Bounds from closed walks for the mass-imbalanced Hubbard model on the square lattice with flux π at n = 1

Spin-½ electrons move on an infinite two-dimensional lattice with sites A and B in each cell. Each cell's bonds, with the far end's cell offset in brackets, are of two types:
  α: A–B, B–A(1,0), with t↑ = 1, t↓ = 0.4
  β: A–A(0,1), with t↑ = 1, t↓ = 0.4; B–B(0,1), with t↑ = −1, t↓ = −0.4
Each site has four bonds.

  H = Σ_bonds [−t↑ T↑_ij − t↓ T↓_ij] + Σ_sites U d_i,

with T↑_ij = c†_i↑ c_j↑ + h.c., T↓_ij = c†_i↓ c_j↓ + h.c., n_i = n_i↑ + n_i↓ and d_i = n_i↑ n_i↓. Here U = 6. There is n = 1 electron per site, with any magnetization, and e is the ground-state energy per site. What do closed walks prove about e and ⟨d⟩?

Bounds are rounded outwards (lower ones down, upper ones up). Gaps come from the printed bounds, as does the percentage after “at least”, which is rounded down.

The Langer–Mattis bound. The lattice is bipartite, so averaging over particle–hole conjugation makes every ⟨n_iσ⟩ = ½. Then b_iσ = (2n_i,−σ − 1)c_iσ has {b, b†} = 1 and ⟨{c, b†}⟩ = 0, so c and b obey Pauli's principle as two orbitals would. Since d = (c†b + b†c)/4 + n_σ/2, H is quadratic in them apart from U/4 per site, and a level ε of the spin-up hopping matrix gives the block [[ε, 15/14], [15/14, 0]] for spin up and 0.4 times that for spin down, with U shared in the ratio of the hoppings. Filling the negative levels gives
  e ≥ 1.5 − avg √(0.49ε² + 2.25),
where avg is the mean over that matrix's spectrum. The Fermi sea of the mean hopping in a staggered magnetic field ±Δ has ⟨d_i⟩ = ¼ − m_i², m_i being its staggered shift of ⟨n_i↑⟩. With |U|m² ≥ 2Δm − Δ²/|U|,
  e ≤ 1.5 + Δ²/6 − avg √(0.49ε² + Δ²).

At wave vector k the levels solve ε² − 4 − 2 cos k₁ − 2 cos 2k₂ = 0. Let w count the walks of j steps to each site, weighted by the product of their t. Then Σw², averaged over the start, is M_2j = avg ε^2j.
  From A (and likewise B), by j:
    1: 1 on B(−1,0), A(0,−1), B, A(0,1). Σw² = 4.
    2: 4 on A; 1 on A(−1,0), A(0,−2), A(0,2), A(1,0). Σw² = 20.
    3: 5 on B(−1,0), A(0,−1), B, A(0,1); 1 on B(−2,0), B(−1,−2), A(−1,−1), A(−1,1), B(−1,2), A(0,−3), B(0,−2), B(0,2), A(0,3), A(1,−1), B(1,0), A(1,1). Σw² = 112.
    4: 20 on A; 8 on A(−1,0), A(0,−2), A(0,2), A(1,0); 2 on A(−1,−2), A(−1,2), A(1,−2), A(1,2); 1 on A(−2,0), A(0,−4), A(0,4), A(2,0). Σw² = 676.
    5: 28 on 4 sites; 10 on 8 sites; 9 on 4 sites; 2 on 8 sites; 1 on 12 sites. Σw² = 4304.
    6: 112 on A; 57 on 4 sites; 24 on 4 sites; 12 on 4 sites; 3 on 8 sites; 1 on 4 sites. Σw² = 28496.
So M_2 = 4, M_4 = 20, M_6 = 112, M_8 = 676, M_10 = 4304 and M_12 = 28496.

In x = ε², the square root has negative even derivatives and positive odd ones. So Gauss's quadrature overestimates its mean, and Radau's, with an extra node at x = 0, underestimates it.
  One Gauss node, at M_2: e ≥ 1.5 − √(0.49 × 4 + 2.25) ≥ −0.5519.
  One Radau node, at M_4/M_2 = 5 with weight M_2²/M_4 = 0.8, and Δ = 2.7: 1.5 + 1.215 − (0.2) × 2.7 − (0.8)√(0.49 × 5 + 7.29) gives e ≤ −0.3217.
More nodes are zeros of the orthogonal polynomials P_(j+1) = εP_j − a_j P_(j−1), with a_j = 4, 1, 3, 5/3, 7/3, 57/35. Each sum is of weight × square root, and its bound is certified from unrounded values.
  Gauss, to M_6: x² − 8x + 12 = 0 at 2.00000 and 6.00000; 0.50000 × 1.79722 + 0.50000 × 2.27816 ≈ 2.03769, so e ≥ −0.5377.
  Radau, to M_8, Δ = 2.7: 3x² − 29x + 61 = 0 at 3.09328 and 6.57338; 0.08197 × 2.70000 + 0.58463 × 2.96744 + 0.33340 × 3.24206 ≈ 3.03708, so e ≤ −0.3220.
  Gauss, to M_10: x³ − 12x² + 39x − 28 = 0 at 1.00000, 4.00000 and 7.00000; 0.22222 × 1.65529 + 0.55556 × 2.05183 + 0.22222 × 2.38328 ≈ 2.03737, so e ≥ −0.5374.
  Radau, to M_12, Δ = 2.7: 35x³ − 477x² + 1916x − 2139 = 0 at 1.86049, 4.55231 and 7.21576; 0.04441 × 2.70000 + 0.29949 × 2.86385 + 0.48488 × 3.08555 + 0.17122 × 3.29025 ≈ 3.03708, so e ≤ −0.3220.
Walks of 16, 24 or 32 steps give −0.5374 ≤ e ≤ −0.3220, in <0.1 s. By Radau's rule the lower formula is at most −0.5373.

Anderson's bound instead spreads one cell of H − μN over equivalent terms of an operator h on the sites A00 B00 A01 B01 B02 A11, numbered from 1, and takes its lowest level over all particle numbers. Symmetries may change signs of c, so within a type a hopping on a bond of opposite t counts with a minus sign. Sites are named by position, so B10 is site B of cell (1,0). The best weights, at μ = 3, round to
  h = −0.05 T↓_12 − 0.42 T↓_34 − 0.33 T↓_46 − 0.05 T↓_13 + 0.42 T↓_24 + 0.33 T↓_45 − 0.04 T↑_12 − 1.03 T↑_34 − 0.93 T↑_46 − 0.04 T↑_13 + 1.03 T↑_24 + 0.93 T↑_45 − 0.05 d_1 + 0.91 d_2 + 0.91 d_3 + 10.09 d_4 + 0.07 d_5 + 0.07 d_6 + 0.02 n_1 − 0.45 n_2 − 0.45 n_3 − 5.04 n_4 − 0.04 n_5 − 0.04 n_6.
With 0, 1, 2, … electrons the lowest levels are about 0.00, −5.74, −6.54, −6.91, −7.031, −7.064, −7.065, −7.073, −7.050, −6.94, −6.56, −5.75, 0.00. The proved minimum gives e ≥ [−7.0735 + 3 × 2]/2 ≥ −0.5368. A separate certificate, not shown, has less rounded coefficients, and its own minimum over all particle numbers gives −0.5324.
Below, U varies, and the best bounds' gap is relative to |upper bound|. Where it is lower, the upper bound is from a state with the down spins frozen on one sublattice.
U | Langer–Mattis | cluster | upper bound | gap
1.5 | −1.0252 | −1.0744 | −0.9656 | 6.2%
3 | −0.8041 | −0.8383 | −0.6167 | 30%
6 | −0.5374 | −0.5324 | −0.3220 | 65%
12 | −0.3073 | −0.2654 | −0.1626 | 63%
24 | −0.1607 | −0.1231 | −0.0826 | 49%
The cluster is better at U = 6, 12 and 24. At large U the two formulas tend to −3.92/|U| and −1.96/|U|.

At U = 6, a Hartree–Fock state in a doubled cell (local spins up to 0.45, hardly any net spin, densities that differ by up to 0.12 on equivalent sites) improves the upper bound to −0.3593, so at least 17% of the gap between the two 32-step bounds lies on the upper side. Thus −0.5324 ≤ e ≤ −0.3593. The lower bound comes from the separate certificate for the cluster. Since e is concave in U with slope ⟨d⟩, the chord to U = 12 gives ⟨d⟩ ≥ (−0.2654 + 0.3593)/6 ≥ 0.015, and that to U = 1.5 gives ⟨d⟩ ≤ (−0.3593 + 1.0252)/4.5 ≤ 0.148. Uncertified, the lower formula's slope is 0.063, and the best trial state has 0.053.